Binary alloy on the bcc lattice, with V₁, V₃ and W

The infinite bcc lattice consists of the integer points (x, y, z) with all three coordinates even or all odd, with metric R² = x² + y² + z². Each site has an occupation n = 0 or 1, and H = Σ V nᵢnⱼ + Σ W nᵢnⱼnₖ, counting each pair once, with couplings labelled by symmetry class. A solute atom has n = 1, and a host atom n = 0. W acts on every image of the triangle (0,0,0), (2,2,0), (1,1,1) (12 per site).

class | R² | example | pairs per site
1 | 3 | (0,0,0) to (1,1,1) | 4
3 | 8 | (0,0,0) to (2,2,0) | 6

Bound the least energy per site E₀ at each concentration θ from 0 to 1, for (V₁, V₃, W) = (−12, 10, 1), (3, 3, 1), (12, 12, −1), (12, 5, −2) and (3, 2, 1).

With spatial averages θ = ⟨n⟩, P = ⟨nᵢnⱼ⟩ and T = ⟨nᵢnⱼnₖ⟩, the energy per site is E = 4V₁P₁ + 6V₃P₃ + 12WT. An inequality that holds in every state of a small cluster can be averaged over all the cluster's symmetry images. That makes it a linear constraint on these moments in any configuration, periodic or not. Below, a, b, c, … are the values on a cluster's sites, in order, and brackets give the classes of their pairs. Coexisting domains of two structures attain the chord between their points (θ, E). Kanamori's method proves a chord to be E₀ by writing E minus the chord as a sum of nonnegative terms.

For (−12, 10, 1), E = −48P₁ + 60P₃ + 12T. A search of periodic cells suggests these structures, with moments (θ, P₁, P₃, T):
I: the pure host; (0, 0, 0, 0); E = 0
II: solute atoms only where x − z ≡ 0 mod 3 (3-site cell, space group Fmmm); (1/3, 1/6, 1/18, 1/18); E = −4
III: solute atoms only where x − z ≡ 0 mod 4 (2-site cell, space group Cmmm); (1/2, 1/4, 1/6, 1/12); E = −1
IV: host atoms only where x − z ≡ 0 mod 3 (3-site cell, space group Fmmm); (2/3, 1/2, 7/18, 1/3); E = 10/3
V: host atoms only at (0,0,0), with periods (1,1,1), (−1,3,−1), (−1,−1,3) (4-site cell, space group R-3m); (3/4, 9/16, 1/2, 3/8); E = 15/2
VI: the pure solute; (1, 1, 1, 1); E = 24

On the triangle a (0,0,0), b (2,2,0), c (1,1,1) [ab in class 3; abc in T], L₁ = ⟨ab(1−c)⟩ = P₃ − T ≥ 0.
On the centred tetrahedron a (0,0,0), b (2,2,0), c (1,1,1), d (2,0,2), e (0,2,2), add these lines, whose means follow the arrows:
  c → θ
  −(ac + bc + cd + ce) → −4P₁
  abc + acd + ace + bcd + bce + cde → 6T
Over 2⁵ states the least sum is 0, so L₂ = θ − 4P₁ + 6T ≥ 0.
Chord I–II is exact, as E + 12θ = 60L₁ + 12L₂ ≥ 0.
On the centred tetrahedron a (0,0,0), b (2,2,0), c (1,1,1), d (2,0,2), e (0,2,2) [ac, bc, cd, ce in class 1; ab, ad, ae, bd, be, de in 3], the integer N = a+b−c+d+e has ⟨N⟩ = 3θ and ⟨N²⟩ = 5θ − 8P₁ + 12P₃, so (N−1)(N−2) ≥ 0 gives L₃ = 1 − 2θ − 4P₁ + 6P₃ ≥ 0.
Chord II–III is exact, as E − (18θ − 10) = 2L₂ + 10L₃ ≥ 0.
On the regular tetrahedron a (0,0,0), b (2,2,0), c (2,0,2), d (0,2,2) [all pairs in class 3], N = a+b+c+d has ⟨N⟩ = 4θ and ⟨N²⟩ = 4θ + 12P₃, so (N−2)(N−3) ≥ 0 gives L₄ = 3 − 8θ + 6P₃ ≥ 0.
On the sites of L₂, add:
  3c → 3θ
  −2(ac + bc + cd + ce) → −8P₁
  abc + acd + ace + bcd + bce + cde → 6T
Over 2⁵ states the least sum is 0, so L₅ = 3θ − 8P₁ + 6T ≥ 0.
Chord III–IV is exact, as E − (26θ − 14) = 8L₃ + 2L₄ + 2L₅ ≥ 0.
On the sites of L₃, N = a+b−c+d+e has ⟨N⟩ = 3θ and ⟨N²⟩ = 5θ − 8P₁ + 12P₃, so (N−2)(N−3) ≥ 0 gives L₆ = 3 − 5θ − 4P₁ + 6P₃ ≥ 0.
Chord IV–V is exact, as E − (50θ − 30) = 2L₄ + 2L₅ + 8L₆ ≥ 0.
On (0,0,0), (2,2,0) [in class 3], L₇ = ⟨(1−a)(1−b)⟩ = 1 − 2θ + P₃ ≥ 0.
On (0,0,0), (2,2,0), (1,1,1) [ac, bc in class 1; abc in T], L₈ = ⟨c(1−a)(1−b)⟩ = θ − 2P₁ + T ≥ 0.
Chord V–VI is exact, as E − (66θ − 42) = 6L₆ + 24L₇ + 12L₈ ≥ 0.

The formation energies E − 24θ are −12 (II), −13 (III), −38/3 (IV) and −21/2 (V). A linear program at fixed θ also bounds E₀, starting from the range that the one-site moment leaves each term alone (Fréchet's inequalities). The table gives its bound at the θ of II, III, IV and V as larger clusters are admitted, and the worst gap there, relative to the 52/9 by which II beats a random arrangement with the same θ, which has E = 16/9.

θ | 1/3 | 1/2 | 2/3 | 3/4 | gap
each term alone (Fréchet) | −16 | −24 | −12 | −3 | 398%
plus L on ≤ 3 sites | −8 | −12 | 0 | 6 | 190%
plus L on ≤ 4 sites | −8 | −4 | 8/3 | 6 | 69%
plus L on ≤ 5 sites | −4 | −1 | 10/3 | 15/2 | 0

For (3, 3, 1), E = 12P₁ + 18P₃ + 12T. The candidates are:
I: θ = 0, E = 0
VII: solute atoms only where 2x + z ≡ 0 mod 5 (5-site cell, space group I4/m); (1/5, 0, 0, 0); E = 0
VIII: solute atoms only where 2x + z ≡ 0, 2 mod 5 (5-site cell, space group C2/m); (2/5, 1/10, 1/10, 0); E = 3
IX: solute atoms only where 3x − z ≡ 0, 2 mod 8 (4-site cell, space group Imma); (1/2, 1/8, 1/4, 0); E = 6
X: host atoms only where 2x + z ≡ 0, 1 mod 5 (5-site cell, space group C2/m); (3/5, 3/10, 3/10, 1/10); E = 51/5
XI: host atoms only where z ≡ 0 mod 3 (3-site cell, C11b order); (2/3, 1/3, 4/9, 1/9); E = 40/3
XII: host atoms only where 2x + z ≡ 0 mod 5 (5-site cell, space group I4/m); (4/5, 3/5, 3/5, 2/5); E = 114/5
VI: θ = 1, E = 42

Chord I–VII is exact, as E = 12P₁ + 18P₃ + 12T ≥ 0.
On the sites of L₃, N = a+b+c+d+e has ⟨N⟩ = 5θ and ⟨N²⟩ = 5θ + 8P₁ + 12P₃, so (N−1)(N−2) ≥ 0 gives L₉ = 1 − 5θ + 4P₁ + 6P₃ ≥ 0.
Chord VII–VIII is exact, as E − (15θ − 3) = 3L₉ + 12T ≥ 0.
On the sites of L₃, N = a+b+c+d+e has ⟨N⟩ = 5θ and ⟨N²⟩ = 5θ + 8P₁ + 12P₃, so (N−2)(N−3) ≥ 0 gives L₁₀ = 3 − 10θ + 4P₁ + 6P₃ ≥ 0.
Chord VIII–IX is exact, as E − (30θ − 9) = 3L₁₀ + 12T ≥ 0.
On (0,0,0), (2,2,0), (1,1,1) [ac, bc in 1; ab in 3; abc in T], L₁₁ = ⟨(1−a)(1−b)(1−c)⟩ = 1 − 3θ + 2P₁ + P₃ − T ≥ 0.
Chord IX–X is exact, as E − (42θ − 15) = 4L₂ + L₁₀ + 12L₁₁ ≥ 0.
Chord X–XI is exact, as E − (47θ − 18) = 4L₂ + L₅ + 18L₁₁ ≥ 0.
On the sites of L₁₁, ⟨a(1−b)(1−c) + b(1−a)(1−c)⟩ = 2θ − 2P₁ − 2P₃ + 2T, so L₁₂ = θ − P₁ − P₃ + T ≥ 0.
Chord XI–XII is exact, as E − (71θ − 34) = 5L₅ + 34L₁₁ + 16L₁₂ ≥ 0.
Chord XII–VI is exact, as E − (96θ − 54) = 30L₇ + 24L₁₁ + 36L₁₂ ≥ 0.
The formation energies E − 42θ are −42/5 (VII), −69/5 (VIII), −15 (IX), −15 (X), −44/3 (XI) and −54/5 (XII). At θ = 2/3 the linear program's bound, with Fréchet's inequalities always kept, drops from 40/3 to 79/6 without L₅ and 37/3 without L₁₁. No other single L matters there.

For (12, 12, −1), E = 48P₁ + 72P₃ − 12T. The candidates are:
I: θ = 0, E = 0
VII: θ = 1/5, E = 0
VIII: θ = 2/5, E = 12
III: θ = 1/2, E = 23
X: θ = 3/5, E = 174/5
V: θ = 3/4, E = 117/2
XII: θ = 4/5, E = 336/5
VI: θ = 1, E = 108

Chord I–VII is exact, as E = 12L₁ + 48P₁ + 60P₃ ≥ 0.
On the sites of L₂, add:
  −(a + b + c + d + e) → −5θ
  ac + bc + cd + ce → 4P₁
  ab + ad + ae + bd + be + de → 6P₃
  −(abc + acd + ace + bcd + bce + cde) → −6T
Over 2⁵ states the least sum is −1, so L₁₃ = 1 − 5θ + 4P₁ + 6P₃ − 6T ≥ 0.
Chord VII–VIII is exact, as E − (60θ − 12) = 10L₉ + 2L₁₃ ≥ 0.
Chord VIII–III is exact, as E − (110θ − 32) = 10L₁₀ + 2L₁₃ ≥ 0.
On the sites of L₂, add:
  −2(a + b + d + e) − 3c → −11θ
  2(ac + bc + cd + ce) → 8P₁
  ab + ad + ae + bd + be + de → 6P₃
  −(abc + acd + ace + bcd + bce + cde) → −6T
Over 2⁵ states the least sum is −3, so L₁₄ = 3 − 11θ + 8P₁ + 6P₃ − 6T ≥ 0.
Chord III–X is exact, as E − (118θ − 36) = 2L₄ + 8L₁₀ + 2L₁₄ ≥ 0.
Chord X–V is exact, as E − (158θ − 60) = 4L₄ + 6L₅ + 48L₁₁ ≥ 0.
Chord V–XII is exact, as E − (174θ − 72) = 6L₅ + 24L₇ + 48L₁₁ ≥ 0.
Chord XII–VI is exact, as E − (204θ − 96) = 60L₇ + 36L₁₁ + 24L₁₂ ≥ 0.
The formation energies E − 108θ are −108/5 (VII), −156/5 (VIII), −31 (III), −30 (X), −45/2 (V) and −96/5 (XII). At θ = 2/5 the linear program's bound drops from 12 to 58/5 without L₁₃. No other single L matters there.

For (12, 5, −2), E = 48P₁ + 30P₃ − 24T. The candidates are:
I: θ = 0, E = 0
VII: θ = 1/5, E = 0
XIII: solute atoms only where z ≡ 0 mod 3 (3-site cell, C11b order); (1/3, 0, 1/9, 0); E = 10/3
IX: θ = 1/2, E = 27/2
X: θ = 3/5, E = 21
V: θ = 3/4, E = 33
VI: θ = 1, E = 54

Chord I–VII is exact, as E = 24L₁ + 48P₁ + 6P₃ ≥ 0.
Chord VII–XIII is exact, as E − (25θ − 5) = L₉ + 4L₁₃ + 28P₁ ≥ 0.
On a (1,1,−1), b (0,0,0), c (2,0,0), d (0,2,0), e (1,−1,1), f (−1,1,1), g (1,1,1), k (0,0,2), add:
  −6(b + g) − 12(a + c + d + e + f + k) → −84θ
  6(ab + ac + ad + be + bf + ce + cg + df + dg + ek + fk + gk) → 72P₁
  6(ae + af + cd + ck + dk + ef) → 36P₃
  −3(acd + ace + adf + cek + dfk + efk) − 4(abe + abf + bef + cdg + cgk + dgk) → −42T
Over 2⁸ states the least sum is −24, so L₁₅ = 4 − 14θ + 12P₁ + 6P₃ − 7T ≥ 0.
Chord XIII–IX is exact, as E − (61θ − 17) = 3L₁₄ + 2L₁₅ + 8T ≥ 0.
Chord IX–X is exact, as E − (75θ − 24) = L₁₀ + 18L₁₁ + L₁₄ ≥ 0.
Chord X–V is exact, as E − (80θ − 27) = L₄ + 24L₁₁ ≥ 0.
Chord V–VI is exact, as E − (84θ − 30) = 6L₇ + 24L₁₁ ≥ 0.
The formation energies E − 54θ are −54/5 (VII), −44/3 (XIII), −27/2 (IX), −57/5 (X) and −15/2 (V).

For (3, 2, 1), E = 12P₁ + 12P₃ + 12T. The candidates are:
I: θ = 0, E = 0
VII: θ = 1/5, E = 0
XIII: θ = 1/3, E = 4/3
VIII: θ = 2/5, E = 12/5
IX: θ = 1/2, E = 9/2
XI: θ = 2/3, E = 32/3
XII: θ = 4/5, E = 96/5
VI: θ = 1, E = 36

Chord I–VII is exact, as E = 12P₁ + 12P₃ + 12T ≥ 0.
Chord VII–XIII is exact, as E − (10θ − 2) = 2L₉ + 4P₁ + 12T ≥ 0.
Chord XIII–VIII is exact, as E − (16θ − 4) = L₉ + L₁₄ + 18T ≥ 0.
Chord VIII–IX is exact, as E − (21θ − 6) = L₁₀ + L₁₄ + 18T ≥ 0.
On the sites of L₁₅, add:
  −(a + c + d + e + f + k) → −6θ
  −2(ab + be + bf + cg + dg + gk) → −12P₁
  −(ae + af + cd + ck + dk + ef) → −6P₃
  4(abe + abf + bef + cdg + cgk + dgk) + 3(acd + ace + adf + cek + dfk + efk) → 42T
Over 2⁸ states the least sum is −6, so L₁₆ = 1 − θ − 2P₁ − P₃ + 7T ≥ 0.
Chord IX–XI is exact, as E − (37θ − 14) = 3L₂ + 13L₁₁ + L₁₆ ≥ 0.
Chord XI–XII is exact, as E − (64θ − 32) = 4L₅ + 32L₁₁ + 20L₁₂ ≥ 0.
Chord XII–VI is exact, as E − (84θ − 48) = 24L₇ + 24L₁₁ + 36L₁₂ ≥ 0.
The formation energies E − 36θ are −36/5 (VII), −32/3 (XIII), −12 (VIII), −27/2 (IX), −40/3 (XI) and −48/5 (XII). At θ = 2/3 the linear program's bound drops from 32/3 to 10 without L₁₁. No other single L matters there.

The searches whose results were kept took 2 s.